Band bottom of a hexagonal array of quantum dots with space group P3̄m1

A particle in the infinite continuum has H = −∇²/(4π²) + V. The cell is spanned by two unit vectors 120° apart and a perpendicular one of length 1.6. With centres in fractional coordinates, V = −0.4 in balls of radius 0.34 centred at (1/3, 2/3, 0.3) and (2/3, 1/3, 0.7); and V = 0 elsewhere. Bound its least energy E₀.

Bounds are rounded outwards (lower ones down, upper ones up), and each term in a sum's upper bound is rounded up. Percentage widths come from the printed numbers.

The balls fill f = 2×(4π/3)×0.34³/(1.6×√3/2) ≈ 0.237632 of the cell. So ⟨V⟩ ≈ −0.095053, its variance is σ² ≈ 0.02899, and −0.4 ≤ E₀ ≤ −0.0950. Wave vectors are listed in the reciprocal basis, so exp(2πi G·r) is periodic for integers G = (h, j, l), and |G|² = (4/3)[h² + hj + j² + (75/256)l²]. The ground state is periodic, and every wave but the constant has kinetic energy t = |G|² ≥ 0.390625. Temple's bound is ⟨V⟩ − σ²/(0.390625 − 0.4 − ⟨V⟩) ≥ −0.434, no better than min V. Capping all those t at 0.390625 lowers H to 0.390625 + V minus 0.390625 times the projector on the constant. So E is a lower bound if 0.390625 + V − E is positive, with harmonic mean at least 0.390625. At E = −0.1975 that mean is 1/(0.237632/0.188125 + 0.762368/0.588125) ≈ 0.39071.

The Fourier coefficients are V(G) = V f F S, where F = 3(sin x − x cos x)/x³ at x = 2π|G| × radius, and S is the mean of exp(−2πi G·r) over the centres. Let w sum |V(G)|² over a set of equivalent G, so that by Parseval the w total σ². Off the constant, H ≥ t − 0.4, so by the Schur complement any E below −0.009375 with Σ w/(t − 0.4 − E) ≤ ⟨V⟩ − E is a lower bound. Try E = −0.1223, with F and w calculated from unrounded values:

G | count | t | x | F | S | w | w/(t − 0.2777) ≤
(0, 0, 1) | 2 | 25/64 | 1.34 | 0.833 | −0.309 | 0.001197 | 0.01060
(1, 0, 0) | 6 | 4/3 | 2.47 | 0.510 | −0.5 | 0.003523 | 0.00334
(0, 0, 2) | 2 | 1.5625 | 2.67 | 0.446 | −0.809 | 0.002357 | 0.00184
(1, 0, 1) | 6 | 331/192 | 2.80 | 0.405 | −0.669 | 0.0039775 | 0.00276
(0, 1, 1) | 6 | 331/192 | 2.80 | 0.405 | 0.978 | 0.008499 | 0.00588
(1, 0, 2) | 6 | 139/48 | 3.64 | 0.170 | 0.914 | 0.00131 | 0.00051
(0, 1, 2) | 6 | 139/48 | 3.64 | 0.170 | −0.105 | 1.72×10⁻⁵ | 0.00001
(0, 0, 3) | 2 | 225/64 | 4.01 | 0.086 | 0.809 | 8.73×10⁻⁵ | 0.00003

The remaining 0.00802, or 28% of σ², has t ≥ 4 and adds at most 0.00216. The total, 0.02713, is under ⟨V⟩ − E ≥ 0.02724, so E₀ ≥ −0.1223, which beats −0.1975.

In real space, cut out a ball of radius 0.43 around each dot, with a free (Neumann) wall, which can only lower the energy. These don't overlap, and H ≥ 0 between them. At E = −0.2068 the radial solution sin(qr)/r has q ≈ 2.762, no node, and u′/u ≈ −0.920 at r = 0.34. The outer solution, with decay rate 2.857 and no slope at the wall, has the lower value −0.921 there. Joined, they make a positive u with Hu ≥ Eu, so E₀ ≥ −0.2068, which is no better than −0.1223.

Now keep all waves below t = Λ, and write [g] for a function's matrix in them. Schur's bound subtracts ([V²] − [V]²)/(Λ − 0.4 − E) from [V]. Capping the kinetic energy at Λ replaces [V] by [1/(Λ + V − E)]⁻¹ − Λ + E, since a positive g is at least [1/g]⁻¹. Either way, E is a lower bound if t plus that matrix has no eigenvalue below E.

waves | Λ | Ritz (upper) | Schur | capped | width/(⟨V⟩ − E₀) | time
1 | 0.391 | −0.09 | −0.23 | −0.20 | 647% | 3 ms
23 | 2.90 | −0.1106 | −0.1151 | −0.1148 | 25% | 3 ms
43 | 4.39 | −0.1115 | −0.1137 | −0.1136 | 12% | 5 ms
135 | 8.85 | −0.11182 | −0.11262 | −0.11260 | 4.6% | 19 ms
391 | 52/3 | −0.11199 | −0.11229 | −0.11229 | 1.8% | 0.2 s
989 | 31.1 | −0.11206 | −0.11219 | −0.11219 | 0.76% | 2.2 s

So −0.11219 ≤ E₀ ≤ −0.11206. The table's percentages take ⟨V⟩ − E₀ as 0.017007. From 135 waves on, the width falls about as Λ^−1.4. The Ritz state has kinetic energy 0.018, and 33% of its weight in the balls, which fill 24%.

Second-order perturbation theory has Σw/t ≈ 0.00306 + 0.00264 + 0.00151 + 0.00231 + 0.00493 + 0.00045 + 0.00001 + 0.00002, plus at most 0.00201. Its energy, in [−0.1120, −0.1099], is provably too high.

At other strengths:

V scaled by | ⟨V⟩ | capped, one wave | E₀ from 391 waves
−1 | 0.0951 | 0.0501 | [0.08098, 0.08120]
0.25 | −0.0238 | −0.0291 | [−0.02477, −0.02475]
1 | −0.0951 | −0.1975 | [−0.11229, −0.11199]
4 | −0.3802 | −1.3218 | [−0.7016, −0.6965]